Bounds on the torsion barrier of HSOH

HSOH is a chain H–S–O–H′ with dihedral angle τ (0° is cis), with z pointing from S to O and H in the yz plane on the +y side. The geometries, and the symmetries whose lowest states are wanted, are (each labelled in its own group):
τ | S–H | S–O | O–H′ | ∠HSO | ∠H′OS | state | configuration
0° | 1.36 Å | 1.71 Å | 0.97 Å | 100° | 109° | ¹A′ in Cs | 6a′² 7a′² 8a′² 2a″² 9a′² 10a′² 3a″²
60° | 1.36 Å | 1.69 Å | 0.97 Å | 99° | 108° | ¹A in C₁ | 7a² 8a² 9a² 10a² 11a² 12a² 13a²
92° | 1.36 Å | 1.69 Å | 0.97 Å | 99° | 107° | ¹A in C₁ | 7a² 8a² 9a² 10a² 11a² 12a² 13a²
180° | 1.35 Å | 1.72 Å | 0.97 Å | 93° | 105° | ¹A′ in Cs | 6a′² 7a′² 8a′² 9a′² 2a″² 10a′² 3a″²

At each geometry Ĥ is the Coulomb Hamiltonian of 14 electrons (12 more are frozen) in 10 orbitals: the highest occupied orbitals of restricted Hartree–Fock in cc-pVTZ, and the virtual combinations that complete the STO-3G space by largest overlap. Its rounded integrals define a finite-basis problem, not the continuum one. Bound the energy differences, in mEh, from k Lanczos steps on each Hartree–Fock (HF) determinant. Bounds are rounded outwards. Widths are taken from the printed bounds; other table entries, intermediate steps and diagnostics use unrounded values.

As exceptions, Ritz differences, bounds on differences and percentages based on them come from bounds that are already rounded. The percentage after “at least” is rounded down.

Count each spectrum from its own HF energy (−473.570 Eh at 92°), so that the first Lanczos element is a₁ = 0. Later diagonal elements are a_k, and off-diagonal ones b_k. β is the second level rounded down, proved by an untimed Cholesky factorization of the whole matrix with its lowest state lifted. Percentages are the largest uncertified weights of excitations.
τ | HF energy | states | second level | β | largest part of b₁² | b₁ | a₂ | b₂
0° | 9.99128 | 2598 | 74% 10a′ → 11a′ | 362 | 9.6% 8a′² → 13a′² | 337.51 | 1858.31 | 709.32
60° | 2.13556 | 4950 | 91% 13a → 14a | 230 | 11% 9a² → 16a² | 338.67 | 1876.04 | 719.86
92° | 0 | 4950 | 93% 13a → 14a | 241 | 12% 9a² → 16a² | 339.05 | 1876.85 | 724.97
180° | 7.61538 | 2598 | 82% 10a′ → 11a′ | 357 | 13% 8a′² → 13a′² | 337.67 | 1847.56 | 710.69

The lowest Ritz value U is an upper bound, and Temple's U − σ²/(β − U) a lower one. Lehmann's, the best from the same moments, is the lowest level after adding the diagonal element that makes β an eigenvalue. Take k = 2. At 92°, U = 1876.85/2 − √(1876.85²/4 + 339.05²) ≈ −59.37, with the residual σ = 724.97×59.37/√(339.05² + 59.37²) = 125.04, so Temple gives −59.37 − 125.04²/300.37 ≈ −111.5. Lehmann's extra element is 241 + 724.97²/(1876.85 − 241 + 339.05²/241) = 489.8, which gives −104.8. At 0°, U = 1858.31/2 − √(1858.31²/4 + 337.51²) ≈ −59.40, with the residual σ = 709.32×59.40/√(337.51² + 59.40²) = 122.95, so Temple gives −59.40 − 122.95²/421.40 ≈ −95.3. Lehmann's extra element is 362 + 709.32²/(1858.31 − 362 + 337.51²/362) = 639.8, which gives −90.5.

To enclose the difference between 0° and 92° (uncertified, 10.16), start from that of the HF energies, add a bound on the first one's correlation energy, and subtract the opposite bound on the second's. The correlation energies shown use Lehmann's bound:
k | ms | correlation, 92° | correlation, 0° | Ritz difference (no bound) | Temple | Lehmann | width/difference
1 | 19 | [−477.0, 0] | [−314.7, 0] | 10.0 | [−304.8, 487.0] | [−304.8, 487.0] | 78
2 | 37 | [−104.8, −59.3] | [−90.5, −59.3] | 10.0 | [−26.1, 62.2] | [−21.3, 55.5] | 7.6
3 | 55 | [−74.8, −65.6] | [−71.6, −65.6] | 9.99 | [2.1, 22.0] | [3.9, 19.2] | 1.5
4 | 72 | [−69.4, −66.9] | [−68.3, −66.8] | 10.09 | [7.9, 13.6] | [8.5, 12.6] | 0.40
6 | 110 | [−67.70, −67.39] | [−67.41, −67.23] | 10.15 | [9.83, 10.70] | [9.97, 10.47] | 0.049
8 | 140 | [−67.516, −67.464] | [−67.324, −67.296] | 10.16 | [10.096, 10.271] | [10.131, 10.212] | 0.0080
10 | 180 | [−67.489, −67.479] | [−67.316, −67.311] | 10.16 | [10.148, 10.179] | [10.154, 10.170] | 0.0016

Against the uncertified −67.48 and −67.31, the printed upper bounds at k = 4 are off by 0.58 and 0.51, which cancel to 0.07 in their difference. In the enclosure they add, along with Lehmann's 1.92 and 0.99, to 4 before its own rounding. The first row to prove that 0° lies above 92° is k = 3. Correlation within this space raises the difference by at least 1.6%.

τ | largest weights (uncertified) | correlation, k = 10 | above 92° | kJ/mol | CCSD(T), kJ/mol
0° | 96% RHF | [−67.316, −67.311] | [10.154, 10.170] | [26.65, 26.71] | 26.9
60° | 96% RHF | [−67.236, −67.226] | [2.378, 2.399] | [6.24, 6.30] | 6.4
92° | 96% RHF | [−67.489, −67.479] | 0 | 0 | 0
180° | 96% RHF | [−67.975, −67.970] | [7.119, 7.135] | [18.69, 18.74] | 18.6

No other symmetry of the same spin in this space falls below these bounds. So in this model any path from 92° through the 0° geometry climbs at least 26.65 kJ/mol; other paths are not bounded. The last column, uncertified, correlates the valence electrons in all of cc-pVTZ. It agrees to 1% for 0°.